Sum-rule bounds on the π polarizability of [CH₂CHCHCHCHCHCHCH₂]⁺

C₈H₁₀⁺ is the planar all-trans zigzag CH₂–CH–CH–CH–CH–CH–CH–CH₂, numbered 1 to 8 in that order. Its chain bonds lie in the yz plane at ±30° to +y, with the even atoms towards +z, and all its angles are 120°. Its bonds, and their symmetric copies, are C1–C2 = 1.37, C2–C3 = 1.42, C3–C4 = 1.40, C4–C5 = 1.41 and C–H = 1.09 Å. Ĥ is the Coulomb Hamiltonian of 7 π electrons (50 more are frozen) in 8 orbitals: π₁² π₂² π₃² π₄¹ of Hartree–Fock (ROHF) in cc-pVDZ, and the 4 virtual π combinations closest to the STO-3G space. Its rounded integrals define a finite-basis problem, not the continuum one. Energies are in Eh, with totals counted from E(ROHF) = −308.479 Eh. The spin-averaged Fock levels are π₁ −0.642 (23% each on C4 and C5), π₂ −0.586 (24% each on C2 and C7), π₃ −0.511 (18% each on C2 and C7), π₄ −0.319 (22% each on C3 and C6), π₅ −0.031 (21% each on C3 and C6), π₆ 0.096 (20% each on C1 and C8), π₇ 0.191 (22% each on C2 and C7) and π₈ 0.243 (19% each on C4 and C5). Percentages are uncertified weights of orbitals on atoms and, below, of vectors in excitations i → a of the ROHF determinant (only the largest are listed).

ψ is the lowest of 1176 ²Bg states (in C₂h). An excited state n, at ω above it, has strength s = |⟨n|Y|ψ⟩|², where Y sums the electrons' coordinates. Bound α_yy = 2Σs/ω, and likewise α_zz, in atomic units, from the sums m_k = Σsωᵏ, which are expectation values in ψ, and a sharp floor under ω. Bounds are rounded outwards. Widths are taken from the printed bounds; other table entries, intermediate steps and diagnostics use unrounded values.

Y takes ψ into 1176 excited ²Au states, as 42% π₃ → π₄ and 38% π₄ → π₅. The lowest (70% π₃ → π₄) has ω ≥ Δ = 0.087. Both ψ and Δ come from an untimed diagonalization, and are then verified. The sums are m₀ = 20.3951, m₁ = 3.39736, m₂ = 0.732469 and m₃ = 0.235073. Putting every ω at Δ gives Unsöld's α_yy ≤ 2m₀/Δ = 40.790/0.087 ≈ 469. The mean is a₁ = m₁/m₀ = 0.16658, so by convexity α_yy ≥ 40.790/0.16658 ≈ 244. With the variance b₁² = m₂/m₀ − a₁² ≈ 0.008166, the worst case is a 2×2 matrix with elements a₁, b₁ and a* that has one level at Δ. That needs a* = 0.087 + 0.008166/(0.16658 − 0.087) ≈ 0.1896, so α_yy ≤ 40.790/(0.16658 − 0.008166/0.1896) ≈ 331. From m₃ the true element is a₂ ≈ 0.5123, and 40.790/(0.16658 − 0.008166/0.5123) ≈ 270 is a lower bound again. In general the sums through m_2k fix k Lanczos steps, and α_yy = 2m₀/(a₁ − b₁²/(a₂ − b₂²/…)). As the derivatives of 1/ω alternate in sign, this is too low when cut off after a_k (Gauss), and too high when closed by the a* that puts a pole at Δ (Radau):
k | a_k | b_k | a* | α_yy ≥ | ≤ | width/middle
1 | 0.1666 | 0.09037 | 0.1896 | 244 | 331 | 30%
2 | 0.5123 | 0.2187 | 0.2352 | 270 | 292 | 7.8%
3 | 0.7015 | 0.4513 | 0.5237 | 275.2 | 283.6 | 3.0%
4 | 0.8145 | 0.4639 | 0.8269 | 278.4 | 282.4 | 1.4%
5 | 1.113 | 0.5162 | 1.017 | 280.6 | 282.2 | 0.57%
6 | 1.452 | 0.7217 | 1.284 | 281.52 | 282.07 | 0.20%
7 | 1.820 | 0.8702 | 1.501 | 281.84 | 282.05 | 0.074%
8 | 2.089 | 0.9377 | 1.583 | 281.966 | 282.037 | 0.025%

The 8 steps take 10 ms. At k = 2, Gauss puts the rounded strengths 19.23 at 0.144 and 1.16 at 0.534, and Radau 5.89 at 0.087, 13.96 at 0.181 and 0.55 at 0.646. The uncertified spectrum's main lines are 3.24 at 0.087 (70% π₃ → π₄), 15.7 at 0.157 (63% π₄ → π₅) and 0.232 at 0.359 (17% π₂ → π₅). Radau's pole at Δ gives 47% of its bound, and the real level 26% of α_yy. The upper side has 45% of the unrounded slack. The oscillator strengths sum to 2m₁ = 6.79, against 7 active electrons.

Z takes ψ into 1176 excited ²Au states, as 30% π₁ → π₈, 26% π₂ → π₇ and 22% π₃ → π₆. The lowest (70% π₃ → π₄) has ω ≥ Δ = 0.087. Here m₀ = 2.390, so α_zz ≤ 4.780/0.087 ≈ 55.0, and then:
k | a_k | b_k | a* | α_zz ≥ | ≤ | width/middle
1 | 0.4957 | 0.1708 | 0.1584 | 9.64 | 15.35 | 46%
2 | 0.4234 | 0.2647 | 0.3514 | 11.2 | 13.1 | 16%
3 | 0.6394 | 0.3577 | 0.5314 | 11.86 | 12.66 | 6.5%
4 | 0.9950 | 0.4154 | 0.4591 | 12.13 | 12.45 | 2.6%
5 | 1.080 | 0.6230 | 0.7124 | 12.21 | 12.37 | 1.3%
6 | 1.149 | 0.6130 | 0.9471 | 12.271 | 12.345 | 0.60%

By each table's last row, the difference α_yy − α_zz lies in [269.621, 269.766], and its sign is settled at k = 1. At a frequency ν < 0.087, 2/ω becomes 1/(ω − ν) + 1/(ω + ν). At k = 8, the ν² coefficient of α_yy lies in [17951, 18052], and α_yy(ν) in:
ν | k = 1 | k = 2 | k = 8
0.026 | [250, 357] | [279, 308] | [294.88, 295.05]
0.052 | [271, 480] | [310, 381] | [347.2, 348.4]
0.078 | [313, 1419] | [380, 881] | [615, 653]

Changing C3–C4 from 1.40 Å, with new orbitals:
C3–C4 | Δ | m₀ | a₁ | b₁ | α_yy at k = 1 | at k = 8
1.20 Å | 0.070 | 20.70 | 0.1597 | 0.116 | [259, 420] | [381.06, 381.35]
1.50 Å | 0.089 | 21.66 | 0.1602 | 0.0887 | [270, 359] | [301.850, 301.943]
1.70 Å | 0.079 | 26.56 | 0.1387 | 0.0981 | [382, 539] | [471.62, 472.22]

So α_yy is lower at 1.40 Å than at any other value shown.